A particle in a polyiamond of 36 triangles

·· ·· ▲A ▼B ▲C ▼D ▲E ·· ··
·· ▲F ▼G ▲H ▼I ▲J ▼K ▲L ··
▲M ▼N ▲O ▼P ▲Q ▼R ▲S ▼T ▲U
▼V ▲W ▼X ▲Y ▼Z ▲a ▼b ▲c ··
·· ▼d ▲e ▼f ▲g ▼h ▲i ▼j ··

These equilateral triangles of side 1 are joined along their common edges. Bound the lowest eigenvalue λ₁ of the continuum −∇² with hard walls. Which corners limit the accuracy?

Bounds are rounded outwards (lower ones down, upper ones up), and the tabulated levels μ are rounded down. Gaps come from the printed bounds.

The area is 9√3, so Faber–Krahn gives λ₁ ≥ 1.165. Along the three lattice directions, chord lengths ℓ are at most (5, 5, 5) in P, Q and R; (5, 5, 4) in H, I, J, O, S and Z; (5, 4, 4) in G, N, X, Y, a, b, f and h. Each chord costs at least π²/ℓ², |∇ψ|² is 2/3 of the three squared derivatives' sum, and no triangle, listed or not, has a smaller Σ1/ℓ² than the first, so λ₁ ≥ (2π²/3)(1/25 + 1/25 + 1/25) ≥ 0.7895.

Crouzeix–Raviart functions are linear on each triangle and match only at edge midpoints. Their lowest level μ obeys μu = 16u − 4s, where s sums u over the other edges of an edge's two triangles. By Collatz–Wielandt, the largest s/u for any positive u on the 46 inner edges bounds μ from below:

edge | u | s | s/u ≤
AB | 14 | 27 + 23 = 50 | 3.572
AG | 27 | 14 + 30 + 54 = 98 | 3.630
BC | 23 | 14 + 23 + 48 = 85 | 3.696
CD | 23 | 23 + 48 + 14 = 85 | 3.696
CI | 48 | 23 + 23 + 66 + 66 = 178 | 3.709
DE | 14 | 23 + 27 = 50 | 3.572
EK | 27 | 14 + 54 + 30 = 98 | 3.630
FG | 30 | 27 + 30 + 54 = 111 | 3.700
FN | 30 | 30 + 27 + 54 = 111 | 3.700
GH | 54 | 27 + 30 + 66 + 77 = 200 | 3.704
HI | 66 | 48 + 54 + 77 + 66 = 245 | 3.713
HP | 77 | 54 + 66 + 77 + 89 = 286 | 3.715
IJ | 66 | 48 + 66 + 54 + 76 = 244 | 3.697
JK | 54 | 27 + 66 + 76 + 30 = 199 | 3.686
JR | 76 | 66 + 54 + 88 + 74 = 282 | 3.711
KL | 30 | 27 + 54 + 27 = 108 | 3.600
LT | 27 | 30 + 49 + 21 = 100 | 3.704
MN | 27 | 30 + 14 + 54 = 98 | 3.630
MV | 14 | 27 + 23 = 50 | 3.572
NO | 54 | 30 + 27 + 77 + 66 = 200 | 3.704
OP | 77 | 77 + 54 + 66 + 89 = 286 | 3.715
OX | 66 | 54 + 77 + 48 + 66 = 245 | 3.713
PQ | 89 | 77 + 77 + 88 + 88 = 330 | 3.708
QR | 88 | 76 + 89 + 88 + 74 = 327 | 3.716
QZ | 88 | 89 + 88 + 76 + 74 = 327 | 3.716
RS | 74 | 76 + 88 + 49 + 59 = 272 | 3.676
ST | 49 | 27 + 74 + 59 + 21 = 181 | 3.694
Sb | 59 | 74 + 49 + 59 + 36 = 218 | 3.695
TU | 21 | 27 + 49 = 76 | 3.620
VW | 23 | 14 + 48 + 23 = 85 | 3.696
WX | 48 | 66 + 23 + 23 + 66 = 178 | 3.709
Wd | 23 | 23 + 48 + 14 = 85 | 3.696
XY | 66 | 66 + 48 + 76 + 54 = 244 | 3.697
YZ | 76 | 88 + 66 + 54 + 74 = 282 | 3.711
Yf | 54 | 66 + 76 + 27 + 30 = 199 | 3.686
Za | 74 | 88 + 76 + 59 + 50 = 273 | 3.690
ab | 59 | 59 + 74 + 50 + 36 = 219 | 3.712
ah | 50 | 74 + 59 + 28 + 24 = 185 | 3.700
bc | 36 | 59 + 59 + 13 = 131 | 3.639
cj | 13 | 36 + 10 = 46 | 3.539
de | 14 | 23 + 27 = 50 | 3.572
ef | 27 | 54 + 14 + 30 = 98 | 3.630
fg | 30 | 54 + 27 + 28 = 109 | 3.634
gh | 28 | 50 + 30 + 24 = 104 | 3.715
hi | 24 | 50 + 28 + 10 = 88 | 3.667
ij | 10 | 13 + 24 = 37 | 3.700

So μ ≥ 16 − 4×327/88 = 25/22, from QR and QZ. Liu's bound 1/λ₁ ≤ 1/μ + (0.1893h)² allows for what such functions miss on triangles of side h. With h = 1 it gives λ₁ ≥ 1.091. From above, take a continuous piecewise linear ψ with these values on the lattice with h = 1/2, where dots lie on the wall:

             ·   ·   ·   ·   ·
           ·   3   5   5   3   ·
         ·   5   9  10   8   5   ·
       ·   6  11  14  13  10   5   ·
     ·   6  12  16  17  14  10   4   ·
   ·   5  11  16  18  17  13   7   2   ·
 ·   3   9  14  17  17  15   9   ·   ·   ·
   ·   5  10  14  15  14  11   5   ·
     ·   5   9  11  11   9   6   2   ·
       ·   3   5   6   5   4   2   ·
         ·   ·   ·   ·   ·   ·   ·

With Σψ² = 5926 and Σψψ′ = 16371 over neighbouring pairs, λ₁ ≤ 32(17778 − 16371)/(17778 + 16371) ≤ 1.319. On finer meshes, the same two methods give:

h | edges | μ | lower | upper | gap/upper | time
1/2 | 200 | 1.2419 | 1.228 | 1.309 | 6.2% | 10 ms
1/4 | 832 | 1.2569 | 1.253 | 1.281 | 2.2% | 20 ms
1/8 | 3392 | 1.2626 | 1.2617 | 1.2715 | 0.77% | 50 ms
1/16 | 13696 | 1.26493 | 1.2647 | 1.2684 | 0.29% | 0.7 s (also bounding λ₂ to λ₅)

The finest mesh also proves λ₂ ≥ ρ = 2.95. For a normalized trial state u of energy Λ < ρ and a field σ with div σ = −Λu, let η² = ∫|σ − ∇u|². Lehmann–Goerisch gives 1/λ₁ ≤ 1/Λ + ρη²/(Λ²(ρ − Λ)).

degree | triangles | η² | lower | upper Λ | gap/upper | time
2 | 144 | 0.0061 | 1.260 | 1.271 | 0.87% | 10 ms
4 | 144 | 0.0016 | 1.2647 | 1.26751 | 0.22% | 20 ms
2 | 188, graded | 0.00090 | 1.2657 | 1.26732 | 0.13% | 10 ms
4 | 232, graded | 7.4×10⁻⁶ | 1.266513 | 1.2665265 | 0.0011% | 30 ms

At a corner of angle θ, ψ grows as r to the power 180°/θ. With degree 4 and no grading, the small triangles that touch singular corners hold these shares of η²:

corner shared by | angle | exponent | share
STUbc | 300° | 3/5 | 99.2%
the other six together | – | – | 0.3%

The rest of the mesh holds 0.5%.